Seven quantum particles joined as a network of 12 bonds: bounds from springs

Seven distinguishable particles of mass 1 move in the one-dimensional continuum at zero total momentum. They are bonded along 12, 13, 14, 15, 23, 24, 34, 35, 36, 37, 56, 57, and H = Σpᵢ²/2mᵢ + Σ_bonds v(r), with ħ = 1. Bound the ground-state energy E for v = ln r and v = r^(3/2).

Bounds are rounded outwards (lower ones down, upper ones up), and the constants in their formulas in the safe direction; error margins can move even an exact value by one in its last digit. Percentages come from the printed numbers.

If the kinetic energy is at least Σap², with each p conjugate to its bond, then E is at least the sum of the lowest levels e(a) of ap² + v. The naive split divides each particle's 1/2m equally among its bonds. Any springs kr²/2 on the bonds give a split that wastes nothing: if their ground state has ⟨r²⟩ = (1/2)D on a bond, then a = kD²/2 and p = Σₗ⟨rₗ·r⟩pₗ/⟨r²⟩ (optimized Hall–Post). In the tables D, a and e are rounded down in turn, and sums count each bond of a row. For k = 1 the normal modes' z = ω² solve (z − 2)(z − 4)²(z − 7)(z² − 7z + 8) = 0, and are 1.44, 2, 4, 4, 5.56, 7, so Σω = ΣD ≈ 11.62.
bonds | naive a | D | a
12, 14 | 1/8 + 1/6 = 7/24 | 0.960036 | 0.460834
13 | 1/8 + 1/12 = 5/24 | 0.847545 | 0.359166
15 | 1/8 + 1/8 = 1/4 | 0.959682 | 0.460494
23, 34 | 1/6 + 1/12 = 1/4 | 0.927119 | 0.429774
24 | 1/6 + 1/6 = 1/3 | 0.999999 | 0.499999
35 | 1/12 + 1/8 = 5/24 | 0.847545 | 0.359166
36, 37 | 1/12 + 1/4 = 1/3 | 1.030672 | 0.531142
56, 57 | 1/8 + 1/4 = 3/8 | 1.063589 | 0.565610

For v = ln r, scaling gives e(a) ≥ −0.529838 + (ln a)/2. The best springs obey k ∝ 1/D, solved by iteration (0.06 s) and rounded.
bond | naive e | e at k = 1 | tuned k | D | a | e
12 (×2) | −1.1460 | −0.9172 | 0.86 | 1.02766 | 0.45411 | −0.9246
13 | −1.3142 | −1.0419 | 1 | 0.88553 | 0.39208 | −0.9980
15 | −1.2230 | −0.9176 | 0.86 | 1.02741 | 0.45389 | −0.9248
23 (×2) | −1.2230 | −0.9521 | 0.9 | 0.98602 | 0.43750 | −0.9432
24 | −1.0792 | −0.8765 | 0.82 | 1.08465 | 0.48235 | −0.8944
35 | −1.3142 | −1.0419 | 0.97 | 0.90989 | 0.40153 | −0.9861
36 (×2) | −1.0792 | −0.8463 | 0.76 | 1.16855 | 0.51889 | −0.8579
56 (×2) | −1.0203 | −0.8148 | 0.73 | 1.21764 | 0.54116 | −0.8369
Summing over bonds gives E ≥ −13.8676 (naive), −10.9387 (k = 1) and −10.9285 (tuned k). Parabolas α + 5.09 kr²/2 that touch v lie above it, so envelope theory gives Σα + (1/2)Σω ≤ −14.7284 + 5.3188 × √5.09, and E ≤ −2.7286. A Gaussian with variances sD has ⟨H⟩ ≤ 1.3297/s + 6 ln s − 7.3101, so E ≤ −10.3509 at s = 0.222. Write it as exp(−ρ²/4s). Any function of this hyperradius ρ sees at most −0.88647∇² + 12 ln ρ − 17.005 in 6 dimensions, the operator that reproduces those terms, so E ≤ −10.5050.
Thus −10.9285 ≤ E ≤ −10.5050. Relative to ⟨T⟩ = 6, the three splits fall short by 56%, 7.2% and 7.1%, and the envelope misses by 130%. Tuning the springs closes 2% of the gap left at k = 1.

For v = r^(3/2), scaling gives e(a) ≥ 1.00118 a^(3/7). The best springs obey k ∝ 1/D^(1/4), solved by iteration (0.06 s) and rounded.
bond | naive e | e at k = 1 | tuned k | D | a | e
12 (×2) | 0.5904 | 0.718318 | 0.97 | 0.973351 | 0.459494 | 0.717422
13 | 0.5111 | 0.645541 | 1 | 0.854961 | 0.365479 | 0.650380
15 | 0.5526 | 0.718091 | 0.97 | 0.972668 | 0.458850 | 0.716991
23 (×2) | 0.5526 | 0.697155 | 0.98 | 0.938384 | 0.431476 | 0.698336
24 | 0.6252 | 0.743873 | 0.96 | 1.016657 | 0.496123 | 0.741396
35 | 0.5111 | 0.645541 | 1 | 0.858789 | 0.368759 | 0.652875
36 (×2) | 0.6252 | 0.763387 | 0.95 | 1.055366 | 0.529053 | 0.762099
56 (×2) | 0.6575 | 0.784238 | 0.94 | 1.091780 | 0.560232 | 0.781033
Summing over bonds gives E ≥ 7.0514 (naive), 8.679242 (k = 1) and 8.679422 (tuned k). Parabolas α + 2.02 kr²/2 that touch v lie above it, so envelope theory gives Σα + (1/2)Σω ≤ 1.3598 + 5.7093 × √2.02, and E ≤ 9.4743. A Gaussian with variances sD has ⟨H⟩ ≤ 1.42732/s + 10.1988 s^(3/4), so E ≤ 8.6921 at s = 0.383. Functions of its hyperradius see at most −0.951547∇² + 2.74215 ρ^(3/2) in 6 dimensions, so E ≤ 8.6879.
Thus 8.679422 ≤ E ≤ 8.6879. Relative to the best upper bound, the three splits fall short by 19%, 0.10% and 0.098%, and the envelope misses by 9.1%. Tuning the springs closes 2% of the gap left at k = 1.